Free energy of the Ising ferromagnet in a field on a two-dimensional net with coordination 6 and 7

The infinite net has sites A, B and C in each cell (x,y). The bonds are A–A(0,1), A–B, A–B(0,−1), A–B(0,1), A–C(−1,0), A–C(−1,−1), B–C, B–C(0,−1), B–C(0,1), C–C(0,1) and their translates, where a bare letter means cell 0. Each site has a spin + or −, and δᵢⱼ is 1 for equal spins and 0 otherwise, while uᵢ is 1 for + and 0 for −. The Boltzmann weight has a factor (5/4)^δᵢⱼ for each bond and (5/3)^uᵢ for each site. Up to a shift of the energy's zero, that is H = −ΣJσᵢσⱼ − hΣσᵢ with βJ = 0.112 and βh = 0.255. Z sums these weights on a box of N sites with free boundaries. Bound p = lim (ln Z)/N, which is −βf per site.

Bounds are rounded outwards (lower ones down, upper ones up). Gaps and percentages come from the printed numbers.

Give the states +, − independent probabilities (9/11, 2/11) on A and C; (4/5, 1/5) on B. By Gibbs–Bogoliubov, p is at least any state's entropy plus its mean log weight, here 0.48289 + 2.31846 ln(5/4) + (134/165) ln(5/3), so p ≥ 1.4150.

Order the sites by y, then x, then letter, and write the weight as a product of one factor W per site, which depends on that site and on a few earlier ones, its shield. Summing over the last site turns its W into a number R(shield), and so on backwards, so each site multiplies Z by between min R and max R. Moving a positive factor from some sites in one W to their translates in another leaves p unchanged, and can make R more even. Each site is numbered 0, and its shield 1, 2, … is the first k of its list, but always includes those before the semicolon, with which it interacts.
A: C(−1,0), B(0,−1), A(0,−1), C(−1,−1); C(0,−1), B(−1,0), A(1,−1), B(1,−1), A(−1,0), C(1,−1)
B: A, C(0,−1), A(0,−1); C(−1,0), B(0,−1), A(1,−1), B(1,−1), B(−1,0), C(1,−1), A(−1,0)
C: B, C(0,−1), B(0,−1); A(1,−1), A, B(1,−1), C(1,−1), C(−1,0), B(−1,0), A(2,−1)

With nothing moved, only the sites that interact with site 0 matter.
A: W = (5/4)^(δ₀₁ + δ₀₂ + δ₀₃ + δ₀₄) · (5/3)^u₀, so R(++++) = 3125/768 + 1 = 3893/768, R(+++−) = R(++−+) = R(+−++) = R(−+++) = 625/192 + 5/4 = 865/192, R(+−−−) = R(−+−−) = R(−−+−) = R(−−−+) = 25/12 + 125/64 = 775/192, R(−−−−) = 5/3 + 625/256 = 3155/768, and otherwise R = 25/6.
B: W = (5/4)^(δ₀₁ + δ₀₂ + δ₀₃) · (5/3)^u₀, so R(+++) = 625/192 + 1 = 817/192, R(++−) = R(+−+) = R(−++) = 125/48 + 5/4 = 185/48, R(+−−) = R(−+−) = R(−−+) = 25/12 + 25/16 = 175/48, R(−−−) = 5/3 + 125/64 = 695/192.
C: W = (5/4)^(δ₀₁ + δ₀₂ + δ₀₃) · (5/3)^u₀, so R(+++) = 625/192 + 1 = 817/192, R(++−) = R(+−+) = R(−++) = 125/48 + 5/4 = 185/48, R(+−−) = R(−+−) = R(−−+) = 25/12 + 25/16 = 175/48, R(−−−) = 5/3 + 125/64 = 695/192.
Hence 775/192 × 695/192 × 695/192 ≤ e^(3p) ≤ 3893/768 × 817/192 × 817/192, and 1.322 ≤ p ≤ 1.507.

At k = 3, move factors from 1 of A to 0 of C; 4 of A to 0 of C; 3 of B to 0 of A; 2 of B to 0 of C; 1 of C to 0 of B; 3 of C to 0 of B and 2 of C to 0 of C.
A: W = (5/4)^(δ₀₁ + δ₀₂ + δ₀₃ + δ₀₄) · (5/3)^u₀ · (18/19)^(u₁ + u₄) · (12/11)^u₀, so R(++++) = 3.98396 + 0.89751 ≈ 4.881, R(+++−) = R(−+++) = 4.548, R(++−+) = R(+−++) = 4.309, R(+−−+) = 2.550 + 1.402 = 3.952, R(+−−−) = R(−−−+) = 4.003, R(−++−) = 4.403, R(−+−−) = R(−−+−) = 4.226, R(−−−−) = 4.260, and otherwise R = 4.172.
B: W = (5/4)^(δ₀₁ + δ₀₂ + δ₀₃) · (5/3)^u₀ · (11/12)^(u₂ + u₃) · (11/10)^(2u₀), so R(+++) = 3.310 + 0.840 = 4.150, R(++−) = R(+−+) = 2.888 + 1.146 = 4.034, R(+−−) = 2.5208 + 1.5625 ≈ 4.083, R(−++) = 2.648 + 1.050 = 3.698, R(−+−) = R(−−+) = 2.311 + 1.432 = 3.743, R(−−−) = 2.017 + 1.953 = 3.970.
C: W = (5/4)^(δ₀₁ + δ₀₂ + δ₀₃) · (5/3)^u₀ · (19/18)^(2u₀) · (12/11)^u₀ · (10/11)^(−u₀ + u₁ + u₂ + u₃), so R(+++) = 3.270 + 0.751 = 4.021, R(++−) = R(+−+) = R(−++) = 2.878 + 1.033 = 3.911, R(+−−) = R(−+−) = R(−−+) = 2.5323 + 1.4205 ≈ 3.953, R(−−−) = 2.2284 + 1.9531 ≈ 4.182.
Hence, rounding outwards, 3.952 × 3.698 × 3.910 ≤ e^(3p) ≤ 4.882 × 4.150 × 4.182, and 1.348 ≤ p ≤ 1.480.

Next, arbitrary moved factors are optimized for each side separately, the lower one by a local search. The upper bound is then the Markov entropy decomposition, which replaces the entropy per site by that of a site given its shield. Gaps are relative to Δ = p − 1.3205, the gain over uniformly random states, which is 0.105 at the midpoint of the best bounds.
k | shield states | p ≥ | p ≤ | gap/Δ | time
3 | 32 | 1.421 | 1.437 | 15% | 0.2 s
4 | 48 | 1.422 | 1.435 | 12% | 0.2 s
5 | 96 | 1.4246 | 1.4286 | 3.8% | 0.2 s
6 | 192 | 1.4253 | 1.4266 | 1.2% | 0.2 s
7 | 384 | 1.42547 | 1.42619 | 0.69% | 0.3 s
8 | 768 | 1.42561 | 1.42579 | 0.17% | 0.8 s
9 | 1,536 | 1.425650 | 1.425717 | 0.064% | 4 s
10 | 3,072 | 1.425661 | 1.425692 | 0.030% | 20 s

Adding B(1,−1) for A, B(−1,0) for B and C(−1,0) for C at k = 8 divides the gap by 4.0, while adding C(−1,0) for B and A(1,−1) for C at k = 4 removes 19% of it. The Bethe approximation, 1.4243, lies 1.3% of Δ below the best lower bound. At k = 7, the upper bound is 1.507 with nothing moved, 1.4536 with one-site factors, 1.42695 with pairs, 1.42620 with triples and 1.42619 with four-site factors, as with all factors.

The local distribution that attains the k = 10 upper bound has, uncertified, ⟨δᵢⱼ⟩ = 0.693 and ⟨uᵢ⟩ = 0.781, against 0.696 and 0.812 in the product state. With the weight (5/3)^(uᵢ) changed to w^(uᵢ), w = 250/153 gives p ≤ 1.410293 and w = 17/10 gives p ≤ 1.441228. As p is convex in ln w, with slope ⟨uᵢ⟩, chords to p ≥ 1.425661 prove 0.776 ≤ ⟨uᵢ⟩ ≤ 0.787, averaged over sites.